Bounds on the charge gap of heptazine in the Pariser–Parr–Pople model

The molecule is C₆H₃N₇, with the SMILES C1=NC2=NC=NC3=NC=NC(=N1)N23. Its 13 heavy atoms, numbered in that order, have one π orbital each, and the 15 bonds are 1–2–…–12, 1–12, 3–13, 7–13 and 11–13. The Hamiltonian is H = −t Σ hᵢⱼ + Σ εᵢnᵢ + U Σ nᵢ↑nᵢ↓ + Σ Vᵢⱼ(nᵢ − zᵢ)(nⱼ − zⱼ), where hᵢⱼ = Σσ (c†ᵢσ cⱼσ + h.c.) hops along a bond. Here t = 2.4 eV and U = 11.13 eV. The site energy εᵢ is −2 eV on nitrogens 2, 4, 6, 8, 10 and 12, −10 eV on nitrogen 13, and 0 elsewhere. The core charge zᵢ is 2 on atom 13, and 1 elsewhere. The geometry is idealized as flat, with bonds of 1.4 Å and regular rings. The last sum has each pair of atoms once. At r Å apart, Vᵢⱼ is the Mataga–Nishimoto form U/(1 + Ur/14.4) rounded to 0.01 eV, which at the shortest distances gives 5.35 eV at 1.40 Å, 3.87 eV at 2.425 Å and 3.52 eV at 2.80 Å.

E(N) is the lowest energy of this finite lattice model with N π electrons and any spin. We bound Δ = E(15) + E(13) − 2E(14), the model's ionization energy less its electron affinity.

Bounds are rounded outwards (lower ones down, upper ones up). Differences and percentages come from the printed numbers.

The Hückel levels are −11.6706, −5.3948, −5.2755 (twice), −3.6000 (twice), −2, 0.7292, 1.6000 (twice), 3.2755 (twice) and 4.3362 eV, so 14 free electrons close a shell below a gap of 2.7292 eV. Atom by atom, the frontier orbitals are (0, 0.41, 0, −0.41, 0, 0.41, 0, −0.41, 0, 0.41, 0, −0.41, 0) at −2 eV and (0.43, −0.06, −0.35, −0.06, 0.43, −0.06, −0.35, −0.06, 0.43, −0.06, −0.35, −0.06, 0.24) at 0.7292 eV.

energy | N = 13 | N = 14 | N = 15 | second difference
free electrons | −71.6328 | −73.6328 | −72.9036 | 2.7292
best determinant found (upper bounds) | −47.896 | −45.258 | −37.182 | 5.438
matrix-product state (upper bounds) | −50.212 | −47.612 | −39.503 | 5.509

To prove Δ > 0, lower bounds on E(13) and E(15) must add up to more than 2×(−47.612) = −95.224 eV. For each N we minimize ⟨H⟩ over moments for which ⟨A†B⟩ is a positive semidefinite matrix and ⟨A†(Σnᵢ − N)⟩ = 0, averaging over the six permutations of the atoms that preserve H, and verify the dual solution in interval arithmetic. For N = 13 and 15 every multiplet has a member with total Sᶻ = ½, so that is fixed too. Rung 0 draws A and B from 1, cᵢσ, nᵢ, nᵢ↑nᵢ↓, cᵢ↑cᵢ↓ and the spins Sᵢ, and each later rung adds a family, all together with adjoints, spin-rotated images and i ↔ j.

rung | added | most moments | seconds | E(13) ≥ | E(14) ≥ | E(15) ≥ | Δ ≥ | Δ ≤
0 | – | 218 | 0.7 | −64.793 | −61.001 | −51.324 | −20.893 | 32.287
1 | nᵢ↓cᵢ↑ on the 13 atoms | 310 | 0.9 | −54.725 | −52.360 | −44.468 | −3.969 | 15.005
2 | c†ᵢσ cⱼσ′ and cᵢσ cⱼσ′ on the 15 bonds | 896 | 8.4 | −52.540 | −50.177 | −42.219 | 0.465 | 10.639
3 | Sᶻᵢcⱼ↑ + S⁻ᵢcⱼ↓ on the 15 bonds | 1246 | 14 | −51.711 | −49.351 | −41.465 | 2.048 | 8.987
4 | nᵢcⱼ↑ on the 15 bonds | 1831 | 33 | −51.372 | −48.983 | −41.084 | 2.768 | 8.251
5 | c†ⱼ↓cᵢ↑cᵢ↓ on the 15 bonds | 2633 | 65 | −51.247 | −48.838 | −40.878 | 3.099 | 7.961
6 | Sᶻᵢcₖ↑ + S⁻ᵢcₖ↓ on the 21 pairs i, k two bonds apart | 4206 | 213 | −51.083 | −48.631 | −40.666 | 3.475 | 7.547

Rung 2 is the first to prove Δ > 0. By the last, 14 electrons are favoured over both 13 and 15 for every chemical potential between −47.612 + 51.083 = 3.471 and −40.666 + 47.612 = 6.946 eV. From rung 4 on, the interaction provably widens the free gap of 2.7292 eV. The last brackets on the three energies are 0.871, 1.019 and 1.163 eV wide, which makes that on Δ 4.072 eV wide, or 74% of the trial states' |Δ|.

Rung 5 gives these bounds when it is told less about the sector.

rung 5 with | E(13) ≥ | E(14) ≥ | E(15) ≥ | Δ ≥ | Δ ≤
no condition on Sᶻ | −51.416 | −48.838 | −41.111 | 2.697 | 7.961
only ⟨Σnᵢ⟩ = N | −51.416 | −48.838 | −41.112 | 2.696 | 7.961

These are some of the last rung's uncertified moments, with the symmetry-averaged trial states' in brackets.

moment | N = 13 | N = 14 | N = 15
⟨n₁⟩ | 0.798 (0.790) | 0.847 (0.819) | 0.952 (0.944)
⟨n₂⟩ | 1.094 (1.101) | 1.215 (1.247) | 1.286 (1.295)
⟨n₃⟩ | 0.874 (0.866) | 0.908 (0.876) | 0.963 (0.927)
⟨n₁₃⟩ | 1.421 (1.426) | 1.446 (1.433) | 1.537 (1.619)
Σ⟨nᵢ↑nᵢ↓⟩ | 2.294 (2.389) | 2.952 (3.144) | 3.514 (3.678)